Rotating before bounding: ten Majorana fermions with six couplings

The γᵢ are Hermitian, with γᵢγⱼ + γⱼγᵢ = 2δᵢⱼ, and act on 32 states, of both fermion parities. A string is a Hermitian product such as iγ₁γ₂, and squares to 1. Enclose the lowest eigenvalue E₀ of
  (a) H = iγ₂γ₇ + iγ₃γ₅ − iγ₄γ₇ − γ₁γ₅γ₈γ₉ + γ₁γ₆γ₇γ₉ + γ₂γ₆γ₇γ₁₀
  (b) H = iγ₂γ₇ − 3iγ₃γ₅ − 3iγ₄γ₇ − 3γ₁γ₅γ₈γ₉ − 3γ₁γ₆γ₇γ₉ − 4γ₂γ₆γ₇γ₁₀
  (c) H = −2iγ₂γ₇ − 2iγ₃γ₅ + 2iγ₄γ₇ − 2γ₁γ₅γ₈γ₉ + γ₁γ₆γ₇γ₉ − γ₂γ₆γ₇γ₁₀

Bounds, including intermediate ones, are rounded outwards (lower ones down, upper ones up). Percentages come from the rounded numbers as printed.

(a) A sum Σ aP of mutually anticommuting strings squares to Σ a², so it is at least −√(Σ a²). Splitting the terms into such groups,
  iγ₃γ₅ − γ₁γ₅γ₈γ₉ ≥ −√(1 + 1) = −√2
  iγ₂γ₇ − iγ₄γ₇ + γ₁γ₆γ₇γ₉ ≥ −√(1 + 1 + 1) = −√3
  γ₂γ₆γ₇γ₁₀ ≥ −1
and E₀ ≥ −1 − √2 − √3 ≥ −4.1463.

A unitary U = exp(iθG/2) keeps the spectrum but changes this bound, so G and θ can be chosen to improve it. A string P that anticommutes with G becomes U†PU = cP + i·sPG, where c = cos θ and s = sin θ. G = γ₂γ₄γ₆γ₁₀ with c = 0.96, s = −0.28 sends
  iγ₂γ₇ → (24i/25)γ₂γ₇ − 0.28γ₄γ₆γ₇γ₁₀, −iγ₄γ₇ → −(24i/25)γ₄γ₇ − 0.28γ₂γ₆γ₇γ₁₀, γ₁γ₆γ₇γ₉ → 0.96γ₁γ₆γ₇γ₉ − (7i/25)γ₁γ₂γ₄γ₇γ₉γ₁₀, γ₂γ₆γ₇γ₁₀ → 0.96γ₂γ₆γ₇γ₁₀ − (7i/25)γ₄γ₇
and gives H′ = (24i/25)γ₂γ₇ − 0.28γ₄γ₆γ₇γ₁₀ + iγ₃γ₅ − (31i/25)γ₄γ₇ + 0.68γ₂γ₆γ₇γ₁₀ − γ₁γ₅γ₈γ₉ + 0.96γ₁γ₆γ₇γ₉ − (7i/25)γ₁γ₂γ₄γ₇γ₉γ₁₀.

Grouping again,
  iγ₃γ₅ − γ₁γ₅γ₈γ₉ ≥ −1.415
  (24i/25)γ₂γ₇ − (31i/25)γ₄γ₇ + 0.96γ₁γ₆γ₇γ₉ ≥ −1.839
  0.68γ₂γ₆γ₇γ₁₀ − 0.28γ₄γ₆γ₇γ₁₀ − (7i/25)γ₁γ₂γ₄γ₇γ₉γ₁₀ ≥ −0.787
so E₀ ≥ −4.041.

For an upper bound, use the original H and start from the uniform mixture with iγ₃γ₅ = iγ₂γ₇ = −1, iγ₆γ₁₀ = 1. Apply U in turn for
  G = γ₁γ₃γ₈γ₉, c₁ = 21/29, s₁ = 20/29
  G = γ₁γ₂γ₆γ₉, c₂ = 21/29, s₂ = 20/29
  G = γ₂γ₄γ₆γ₁₀, c₃ = 12/13, s₃ = 5/13
Only products of the fixed strings have nonzero means in the starting state, so ⟨iγ₂γ₇⟩ = −c₂c₃ = −252/377, ⟨iγ₃γ₅⟩ = −c₁ = −21/29, ⟨iγ₄γ₇⟩ = s₃ = 5/13, ⟨γ₁γ₅γ₈γ₉⟩ = s₁ = 20/29, ⟨γ₁γ₆γ₇γ₉⟩ = −s₂c₃ = −240/377, ⟨γ₂γ₆γ₇γ₁₀⟩ = −c₃ = −12/13. This gives ⟨H⟩ = −252/377 − 21/29 − 5/13 − 20/29 − 240/377 − 12/13 = −1518/377 ≤ −4.0265.

Hence −4.041 ≤ E₀ ≤ −4.0265, a gap of 0.36% of the trial energy's depth below the spectrum's mean (at 0). Numerically (uncertified) E₀ ≈ −4.0273, so the lower bound has 94% of the slack.

(b) Grouping the terms,
  −3iγ₃γ₅ − 3γ₁γ₅γ₈γ₉ ≥ −√(9 + 9) = −3√2
  iγ₂γ₇ − 3γ₁γ₆γ₇γ₉ ≥ −√(1 + 9) = −√10
  −3iγ₄γ₇ − 4γ₂γ₆γ₇γ₁₀ ≥ −√(9 + 16) = −5
and E₀ ≥ −5 − 3√2 − √10 ≥ −12.4050.

G = γ₂γ₄γ₆γ₁₀ with c = 0.6, s = −0.8 sends
  iγ₂γ₇ → (3i/5)γ₂γ₇ − 0.8γ₄γ₆γ₇γ₁₀, −3iγ₄γ₇ → −(9i/5)γ₄γ₇ − 2.4γ₂γ₆γ₇γ₁₀, −3γ₁γ₆γ₇γ₉ → −1.8γ₁γ₆γ₇γ₉ + (12i/5)γ₁γ₂γ₄γ₇γ₉γ₁₀, −4γ₂γ₆γ₇γ₁₀ → −2.4γ₂γ₆γ₇γ₁₀ + (16i/5)γ₄γ₇
and gives H′ = (3i/5)γ₂γ₇ − 0.8γ₄γ₆γ₇γ₁₀ − 3iγ₃γ₅ + (7i/5)γ₄γ₇ − 4.8γ₂γ₆γ₇γ₁₀ − 3γ₁γ₅γ₈γ₉ − 1.8γ₁γ₆γ₇γ₉ + (12i/5)γ₁γ₂γ₄γ₇γ₉γ₁₀.

Grouping again,
  −3iγ₃γ₅ − 3γ₁γ₅γ₈γ₉ ≥ −4.243
  (3i/5)γ₂γ₇ + (7i/5)γ₄γ₇ − 1.8γ₁γ₆γ₇γ₉ ≥ −2.358
  −4.8γ₂γ₆γ₇γ₁₀ − 0.8γ₄γ₆γ₇γ₁₀ + (12i/5)γ₁γ₂γ₄γ₇γ₉γ₁₀ ≥ −5.426
so E₀ ≥ −12.027.

For an upper bound, use the original H and start from the uniform mixture with iγ₃γ₅ = γ₁γ₆γ₇γ₉ = γ₂γ₆γ₇γ₁₀ = 1. Apply U in turn for
  G = γ₁γ₃γ₈γ₉, c₁ = 21/29, s₁ = −20/29
  G = γ₁γ₄γ₆γ₉, c₂ = 12/13, s₂ = −5/13
  G = γ₁γ₂γ₆γ₉, c₃ = 24/25, s₃ = 7/25
Then ⟨iγ₂γ₇⟩ = −c₂s₃ = −84/325, ⟨iγ₃γ₅⟩ = c₁ = 21/29, ⟨iγ₄γ₇⟩ = −s₂ = 5/13, ⟨γ₁γ₅γ₈γ₉⟩ = −s₁ = 20/29, ⟨γ₁γ₆γ₇γ₉⟩ = c₂c₃ = 288/325, ⟨γ₂γ₆γ₇γ₁₀⟩ = c₂ = 12/13. This gives ⟨H⟩ = −84/325 − 3·(21/29) − 3·(5/13) − 3·(20/29) − 3·(288/325) − 4·(12/13) ≤ −12.0044.

Hence −12.027 ≤ E₀ ≤ −12.0044, a gap of 0.19% of the trial energy's depth below the spectrum's mean (at 0). Numerically E₀ ≈ −12.0078, so the lower bound has 85% of the slack.

(c) Grouping the terms,
  −2iγ₃γ₅ − 2γ₁γ₅γ₈γ₉ ≥ −√(4 + 4) = −2√2
  −2iγ₂γ₇ + 2iγ₄γ₇ + γ₁γ₆γ₇γ₉ ≥ −√(4 + 4 + 1) = −3
  −γ₂γ₆γ₇γ₁₀ ≥ −1
and E₀ ≥ −4 − 2√2 ≥ −6.8285.

G = γ₂γ₄γ₆γ₁₀ with c = 0.96, s = −0.28 sends
  −2iγ₂γ₇ → −(48i/25)γ₂γ₇ + 0.56γ₄γ₆γ₇γ₁₀, 2iγ₄γ₇ → (48i/25)γ₄γ₇ + 0.56γ₂γ₆γ₇γ₁₀, γ₁γ₆γ₇γ₉ → 0.96γ₁γ₆γ₇γ₉ − (7i/25)γ₁γ₂γ₄γ₇γ₉γ₁₀, −γ₂γ₆γ₇γ₁₀ → −0.96γ₂γ₆γ₇γ₁₀ + (7i/25)γ₄γ₇
and gives H′ = −(48i/25)γ₂γ₇ + 0.56γ₄γ₆γ₇γ₁₀ − 2iγ₃γ₅ + (11i/5)γ₄γ₇ − 0.4γ₂γ₆γ₇γ₁₀ − 2γ₁γ₅γ₈γ₉ + 0.96γ₁γ₆γ₇γ₉ − (7i/25)γ₁γ₂γ₄γ₇γ₉γ₁₀.

Grouping again,
  −2iγ₃γ₅ − 2γ₁γ₅γ₈γ₉ ≥ −2.829
  −(48i/25)γ₂γ₇ + (11i/5)γ₄γ₇ + 0.96γ₁γ₆γ₇γ₉ ≥ −3.074
  −0.4γ₂γ₆γ₇γ₁₀ + 0.56γ₄γ₆γ₇γ₁₀ − (7i/25)γ₁γ₂γ₄γ₇γ₉γ₁₀ ≥ −0.743
so E₀ ≥ −6.646.

For an upper bound, use the original H and start from the uniform mixture with iγ₃γ₅ = iγ₂γ₇ = iγ₆γ₁₀ = 1. Apply U in turn for
  G = γ₁γ₃γ₈γ₉, c₁ = 21/29, s₁ = −20/29
  G = iγ₂γ₄, c₂ = 4/5, s₂ = −3/5
  G = γ₁γ₂γ₆γ₉, c₃ = 15/17, s₃ = −8/17
Then ⟨iγ₂γ₇⟩ = c₂c₃ = 12/17, ⟨iγ₃γ₅⟩ = c₁ = 21/29, ⟨iγ₄γ₇⟩ = s₂ = −3/5, ⟨γ₁γ₅γ₈γ₉⟩ = −s₁ = 20/29, ⟨γ₁γ₆γ₇γ₉⟩ = c₂s₃ = −32/85, ⟨γ₂γ₆γ₇γ₁₀⟩ = c₂ = 4/5. This gives ⟨H⟩ = −2·(12/17) − 2·(21/29) + 2·(−3/5) − 2·(20/29) − 32/85 − 4/5 ≤ −6.6158.

Hence −6.646 ≤ E₀ ≤ −6.6158, a gap of 0.46% of the trial energy's depth below the spectrum's mean (at 0). Numerically E₀ ≈ −6.6327, so the upper bound has 56% of the slack.